Two-electron density-matrix bounds for nitrosyl fluoride (FNO) with N–F at 2.5 Å, (8e, 7o)

The model geometry is Cs, with these bond lengths in Å: N–F 1.45; N–O 1.14. Angle: O–N–F 111°. From there N–F is set to 2.5 Å, the pieces moving rigidly. H is the Coulomb Hamiltonian of 8 electrons in the 7 natural orbitals of a ¹A′ CASSCF/STO-3G solution, with 8 inner orbitals (8 a′) kept full. This finite model is defined by its integrals in double precision, and its lower bounds say nothing about the continuum.

Orbitals (Cs labels; main atomic weights):
1 (a″): F 2pπ
2 (a′): σ(N–O); O 2p 54%, N 2p 46%
3 (a″): π(N–O); O 2p 59%, N 2p 41%
4 (a′): σ(N–F); F 2p 52%, N 2p 36%
5 (a′): σ*(N–F); F 2p 48%, N 2p 39%
6 (a″): π*(N–O); N 2p 59%, O 2p 41%
7 (a′): σ*(N–O); N 2p 41%, O 2p 30%

The determinant Φ with occupations |2222000⟩ lies at −225.2531 hartree. E is H's lowest singlet eigenvalue, in millihartree (mEh) from there, and −E will be called the correlation energy. How closely does each positivity condition bound E, and what does it forbid?

Energy bounds are rounded outwards (lower ones down, upper ones up). The gaps and percentages that follow come from the printed numbers, and are rounded down where marked ≥.

⟨H⟩ is linear in the one- and two-electron density matrices (the moments), so its minimum under conditions that every state obeys is a lower bound, here certified in interval arithmetic. The minimizing moments are called the optimum. With annihilators a, occupations n = a†a and their total N, ⟨B†B⟩ ≥ 0 for any linear combination B of monomials aa (D), a†a† (Q) or a†a (G). For aaa (T1) or a†aa (T2), the three-electron terms cancel in ⟨B†B + BB†⟩ ≥ 0. The moments are spin-invariant, and obey the sum rules ⟨X(N − 8)⟩ = ⟨XS_z⟩ = 0 for X = 1 or a†a. So the 8 electrons form 10 singlet and 18 triplet pairs, and the 6 holes 6 and 9. The 353 distinct moments fill blocks of these sizes.
operators | A′ | A″
D, Q, spin 0 | 16 | 12
D, Q, spin 1 | 9 | 12
G, spin 0 | 25 | 24
G, spin 1 | 25 | 24
T1, spin 1/2 | 56 | 56
T1, spin 3/2 | 16 | 19
T2, spin 1/2 | 172 | 171
T2, spin 3/2 | 72 | 75

H couples Φ by V = 306 mEh to a function with occupations |2220200⟩ that lies Δ = 108 above it, so those two alone reach about Δ/2 − √(V² + Δ²/4) = −257. Full CI (254 ¹A′ functions) gives a state Ψ with the leading weights |2222000⟩ 0.553, |2220200⟩ 0.389, |2202020⟩ 0.023, |2200220⟩ 0.016, |2112011⟩ 0.0072, |2110211⟩ 0.0051 and occupations 2.000, 1.979, 1.907, 1.174, 0.826, 0.093, 0.021. With such a weight, Φ may lie well above the Hartree–Fock determinant, which would make relative gaps look smaller. Another singlet lies only about 5.4 mEh higher, so an optimum may resemble a mixture of states more than Ψ. Ψ proves E ≤ −344.557 and is numerically exact, so a lower bound's gap to that is its own slack. Among cheaper upper bounds, CISD (49 functions) gives −303, CISDT (131 functions) gives −304 and CISDTQ (218 functions) gives −343.48.

In the ladder, Pauli caps each spin orbital at one electron. An eigenvalue is the least value of a condition's mean square over B with coefficients of norm 1, and the last column has those below −10⁻⁵ of the next two conditions, at each optimum.
conditions | E ≥ | gap | gap over −E | seconds | eigenvalues
D | −7601 | 7256.443 | 2106% | 0.1 | Q −3.0, G −12
D+Pauli | −6888 | 6543.443 | 1899% | 0.09 | Q −1.0, G −6.0
DQ | −923 | 578.443 | 168% | 0.1 | G −0.96, T1 −0.49
DG | −386.1 | 41.543 | 12% | 0.2 | Q −0.28, T1 −0.27
DQG | −350.02 | 5.463 | 1.6% | 0.2 | T1 −0.018, T2 −0.029
DQG+T1 | −346.192 | 1.635 | 0.47% | 0.4 | T2 −0.014
DQG+T2 | −344.769 | 0.212 | 0.062% | 2.2 | T1 −0.00003
DQG+T1+T2 | −344.767 | 0.210 | 0.061% | 2.9 | –

D alone lets orbital 1 [F 2pπ] hold 4.00 electrons, and Pauli closes 9.8% of the D gap.

The D+Pauli optimum violates Q, for example on orbital 1 [F 2pπ]. For B = a†₁↑a†₁↓, B†B = (1−n₁↑)(1−n₁↓) = 1 − n₁↑ − n₁↓ + n₁↑n₁↓ has the rounded mean 0.000 in Ψ, but −1.000 in that optimum. In all, Q closes 91% of the D+Pauli gap. Imposing this inequality alone gives E ≥ −5693, or 20% of the gain from Q.

The DQ optimum violates G, for example on orbitals 1 [F 2pπ], 4 [σ(N–F)] and 5 [σ*(N–F)]. Take B₁ = a†₅↑a₁↓ and B₂ = a†₄↑a₁↓.
rounded mean of | Ψ | DQ
B₁†B₁ = n₁↓(1−n₅↑) = n₁↓ − n₁↓n₅↑ | 0.587 | 0.123
B₂†B₂ = n₁↓(1−n₄↑) = n₁↓ − n₁↓n₄↑ | 0.413 | 0.068
B₁†B₂ = −n₁↓a†₄↑a₅↑ | 0.000 | 0.400
In the last column the cross term's size exceeds the Cauchy–Schwarz limit √(0.123×0.068) = 0.091. For B = B₁ − B₂, ⟨B†B⟩ = 0.123 + 0.068 − 2×0.400 = −0.609, against 1.000 in Ψ. In all, G closes 99.1% of the DQ gap. Imposing this 2×2 block alone gains next to nothing. All of G on these 3 orbitals gives E ≥ −789, or 23% of the gain from G.

Q closes 87% of the DG gap. Its eigenvalue −0.28 at that optimum belongs to B = 0.71 a†₁↑a†₁↓ + 0.38 a†₄↑a†₄↓ + 0.34 a†₅↑a†₅↓ + 0.34 a†₄↑a†₅↓ − 0.34 a†₄↓a†₅↑ + …

The DQG optimum violates T1, for example on orbitals 3 [π(N–O)], 4 [σ(N–F)], 5 [σ*(N–F)] and 6 [π*(N–O)]. Take B₁ = a₅↓a₅↑a₃↑ and B₂ = a₆↓a₅↑a₄↑ (braces are anticommutators).
rounded mean of | Ψ | DQG
{B₁†, B₁} = n₃↑n₅↑n₅↓ + (1−n₃↑)(1−n₅↑)(1−n₅↓) = 1 − n₃↑ − n₅↑ − n₅↓ + n₃↑n₅↑ + n₃↑n₅↓ + n₅↑n₅↓ | 0.420 | 0.414
{B₂†, B₂} = n₄↑n₅↑n₆↓ + (1−n₄↑)(1−n₅↑)(1−n₆↓) | 0.001 | 0.002
{B₁†, B₂} = [n₅↑ + (1−n₅↑)]a†₃↑a†₅↓a₆↓a₄↑ = a†₃↑a†₅↓a₆↓a₄↑ | 0.019 | 0.059
In the last column the cross term's size exceeds the Cauchy–Schwarz limit √(0.414×0.002) = 0.029. For B = B₁ − 5B₂, ⟨B†B + BB†⟩ = 0.414 + 25×0.002 − 10×0.059 = −0.126, against 0.255 in Ψ. In all, T1 closes 70% of the DQG gap. Imposing this 2×2 block alone gives E ≥ −349.98, or 1.0% of the gain from T1. All of T1 on these 4 orbitals gives E ≥ −349.01, or 26% of that gain.

The DQG optimum violates T2, for example on orbitals 3 [π(N–O)], 4 [σ(N–F)], 5 [σ*(N–F)] and 6 [π*(N–O)]. Take B₁ = a†₆↓a₅↓a₅↑ and B₂ = a†₃↑a₅↑a₄↑.
rounded mean of | Ψ | DQG
{B₁†, B₁} = n₅↑n₅↓(1−n₆↓) + (1−n₅↑)(1−n₅↓)n₆↓ = n₆↓ + n₅↑n₅↓ − n₅↑n₆↓ − n₅↓n₆↓ | 0.420 | 0.412
{B₂†, B₂} = (1−n₃↑)n₄↑n₅↑ + n₃↑(1−n₄↑)(1−n₅↑) | 0.001 | 0.001
{B₁†, B₂} = −[n₅↑ + (1−n₅↑)]a†₃↑a†₅↓a₆↓a₄↑ = −a†₃↑a†₅↓a₆↓a₄↑ | −0.019 | −0.059
In the last column the cross term's size exceeds the Cauchy–Schwarz limit √(0.412×0.001) = 0.020. For B = B₁ + 5B₂, ⟨B†B + BB†⟩ = 0.412 + 25×0.001 − 10×0.059 = −0.153, against 0.255 in Ψ. In all, T2 closes 96% of the DQG gap. Imposing this 2×2 block alone gives E ≥ −349.99, or 0.6% of the gain from T2. All of T2 on these 4 orbitals gives E ≥ −349.00, or 19% of that gain.

The DQG+T1 optimum violates T2, for example on orbitals 3 [π(N–O)], 4 [σ(N–F)] and 5 [σ*(N–F)]. Take B₁ = a†₄↓a₅↓a₅↑, B₂ = n₃↑a₄↑ and B₃ = n₅↓a₄↑, with {B₁†, B₂} = 0.
rounded mean of | Ψ | DQG+T1
{B₁†, B₁} = (1−n₄↓)n₅↑n₅↓ + n₄↓(1−n₅↑)(1−n₅↓) = n₄↓ − n₄↓n₅↑ − n₄↓n₅↓ + n₅↑n₅↓ | 0.9980 | 0.9957
{B₂†, B₂} = n₃↑n₄↑ + n₃↑(1−n₄↑) | 0.9537 | 0.9528
{B₃†, B₃} = n₄↑n₅↓ + (1−n₄↑)n₅↓ | 0.4132 | 0.4126
{B₁†, B₃} = a†₅↓a₅↓a₄↑a†₅↑a†₅↓a₄↓ = −a†₅↑a†₅↓a₄↓a₄↑ | 0.4913 | 0.4892
{B₂†, B₃} = n₃↑n₄↑n₅↓ + n₃↑(1−n₄↑)n₅↓ = n₃↑n₅↓ | 0.3943 | 0.4115
For B = 5B₁ + 4B₂ − 10B₃, the last column gives ⟨B†B + BB†⟩ = 25×0.9957 + 16×0.9528 + 100×0.4126 − 100×0.4892 − 80×0.4115 = −0.4427, against 0.8552 in Ψ. In all, T2 closes 87% of the DQG+T1 gap. Imposing this 3×3 block alone gives E ≥ −346.173, or 1.3% of the gain from T2. All of T2 on these 3 orbitals gives E ≥ −346.153, or 2.7% of that gain.

The optima's moments, here and above, are uncertified. In this selection, n with no arrow counts both spins, and S is an orbital's spin.
rounded mean of | Ψ | DQG+T1+T2 | DQG+T1 | DQG | DQ
n₁ | 2.000 | 1.999 | 1.996 | 1.963 | 1.014
n₂ | 1.979 | 1.979 | 1.978 | 1.976 | 1.880
n₃ | 1.907 | 1.907 | 1.906 | 1.897 | 1.879
n₄ | 1.174 | 1.173 | 1.177 | 1.187 | 1.162
n₅ | 0.826 | 0.827 | 0.825 | 0.838 | 1.006
n₆ | 0.093 | 0.093 | 0.096 | 0.116 | 0.939
n₇ | 0.021 | 0.021 | 0.022 | 0.023 | 0.120
a†₅↑a†₅↓a₄↓a₄↑ | −0.491 | −0.490 | −0.489 | −0.473 | −0.160
a†₆↑a†₆↓a₃↓a₃↑ | −0.191 | −0.191 | −0.193 | −0.198 | −0.049
a†₇↑a†₇↓a₂↓a₂↑ | −0.061 | −0.062 | −0.061 | −0.066 | −0.214
S₂·S₇ | −0.008 | −0.008 | −0.010 | −0.009 | −0.001
S₃·S₆ | −0.008 | −0.008 | −0.008 | −0.004 | 0.002

So −344.767 ≤ E ≤ −344.557. CISD provably holds at least 303/350.02 ≥ 86.5% of the correlation energy by DQG, and 303/344.767 ≥ 87.8% by DQG+T1+T2.